Frustrating spins 1/2 on an 8-site fragment of the face-centred cubic lattice

All 8 sites have spin s = 1/2. H = Σ J Sᵢ·Sⱼ over 14 bonds:
J = 2 on 1–3, 1–4, 2–4, 3–5, 5–6, 6–8
J = 1 on 3–7, 4–7, 6–7
J = x on 1–2, 3–4, 3–6, 4–6, 5–8
As x rises from 0, bound the first point x* at which the ground state's total spin changes.

Bounds are rounded outwards (lower ones down, upper ones up), and the intercepts and slopes of the states' lines are rounded up. Percentages come from the printed bounds.

Write H = A + xB. For x ≤ 0, Lieb–Mattis applies to the sublattices {1,2,5,7,8} and {3,4,6}, of spins 5×1/2 = 5/2 and 3×1/2 = 3/2, so S = 1. Let E be the lowest energy with S = 1, and F that of the other 4 sectors. Certified diagonalization (<0.1 s) gives, at x = 0:
S | multiplets | energy ≥ | slope ⟨B⟩ ≤
0 | 14 | −5.564 | 0.667
1 | 28 | −6.240 | 0.894
2 | 20 | −3.955 | 0.950
3 | 7 | −0.480 | 1.133
4 | 1 | 3.749 | 1.251

Split B into solvable pieces, with S(…) summing spins:
  0.5 S(3,4,6)² ≥ 0.5×(1/2)×(3/2) = 0.375
  S₁·S₂ ≥ −(1/2)×(1/2 + 1) = −0.75; likewise S₅·S₈
Subtract the squares' s(s+1) terms, 1.5×0.75 = 1.125. So B ≥ 0.375 − 2×0.75 − 1.125 = −2.25. By Weyl, F ≥ −5.564 − 2.25x while E's state at x = 0 gives E ≤ −6.239 + 0.894x, so x* ≥ 0.675/3.144 ≥ 0.214.

E and F are concave, so they lie above their chords and below their states' lines ⟨A⟩ + x⟨B⟩. The spin holds while one of E's lines is under F's chords, and has changed once one of F's lines is under E's chords. A coarse scan first finds the spin changed at x = 2, so start there.
x = 2: E ≥ −5.754 with line −4.14 − 0.806x, and F ≥ −6.081 (S = 0) with line −2.627 − 1.726x.
  −6.239 + 0.894x minus F's chord is −0.675 at 0 and 1.63 at 2, so x* ≥ 2×0.675/2.305 ≥ 0.58.
  −2.627 − 1.726x minus E's chord is 3.613 at 0 and −0.325 at 2, so x* ≤ 2×3.613/3.938 ≤ 1.84.
x = 1: E ≥ −5.545 with line −5.93 + 0.387x, and F ≥ −5.141 (S = 0) with line −5.16 + 0.021x.
  [0, 1] is safe: at worst, where two of E's lines meet at 0.309/0.507, −5.694 < −5.307.
  −5.93 + 0.387x minus F's chord is −0.402 at 1 and 0.925 at 2, so x* ≥ 1 + 1×0.402/1.327 ≥ 1.30.
  −2.627 − 1.726x minus E's chord is 1.192 at 1 and −0.325 at 2, so x* ≤ 1 + 1×1.192/1.517 ≤ 1.79.
x = 1.5: E ≥ −5.491 with line −5.173 − 0.211x, and F ≥ −5.378 (S = 0) with line −3.837 − 1.026x.
  [1, 1.5] is safe: at worst, at 1.5, −5.489 < −5.378.
  −5.173 − 0.211x minus F's chord is −0.1115 at 1.5 and 0.486 at 2, so x* ≥ 1.5 + 0.5×0.1115/0.5975 ≥ 1.59.
  −2.627 − 1.726x minus E's chord is 0.275 at 1.5 and −0.325 at 2, so x* ≤ 1.5 + 0.5×0.275/0.6 ≤ 1.73.
x = 1.7: E ≥ −5.56 with line −4.755 − 0.473x, and F ≥ −5.607 (S = 0) with line −3.244 − 1.389x.
  −4.755 − 0.473x minus F's chord is −0.0865 at 1.5 and 0.0479 at 1.7, so x* ≥ 1.5 + 0.2×0.0865/0.1344 ≥ 1.628.
  −3.244 − 1.389x minus E's chord is 0.1635 at 1.5 and −0.0453 at 1.7, so x* ≤ 1.5 + 0.2×0.1635/0.2088 ≤ 1.657.
x = 1.65: E ≥ −5.5375 with line −4.8611 − 0.4098x, and F ≥ −5.5435 (S = 0) with line −3.58 − 1.1899x.
  −4.8611 − 0.4098x minus F's chord is −0.0978 at 1.5 and 0.00623 at 1.65, so x* ≥ 1.5 + 0.15×0.0978/0.10403 ≥ 1.6410.
  −3.58 − 1.1899x minus E's chord is 0.12615 at 1.5 and −0.005835 at 1.65, so x* ≤ 1.5 + 0.15×0.12615/0.131985 ≤ 1.6434.

So 1.6410 ≤ x* ≤ 1.6434. The width is 0.15% of the lower end, and Weyl's bound reached 13% of that end. To first order in x, S = 0 would cross at (−5.564 + 6.24)/(0.894 − 0.667) ≈ 2.98. Classical spins start to cant near 0.581. Further diagonalization finds a ground state with S = 0 at x = 1.65, 2, 3, 5 and 10.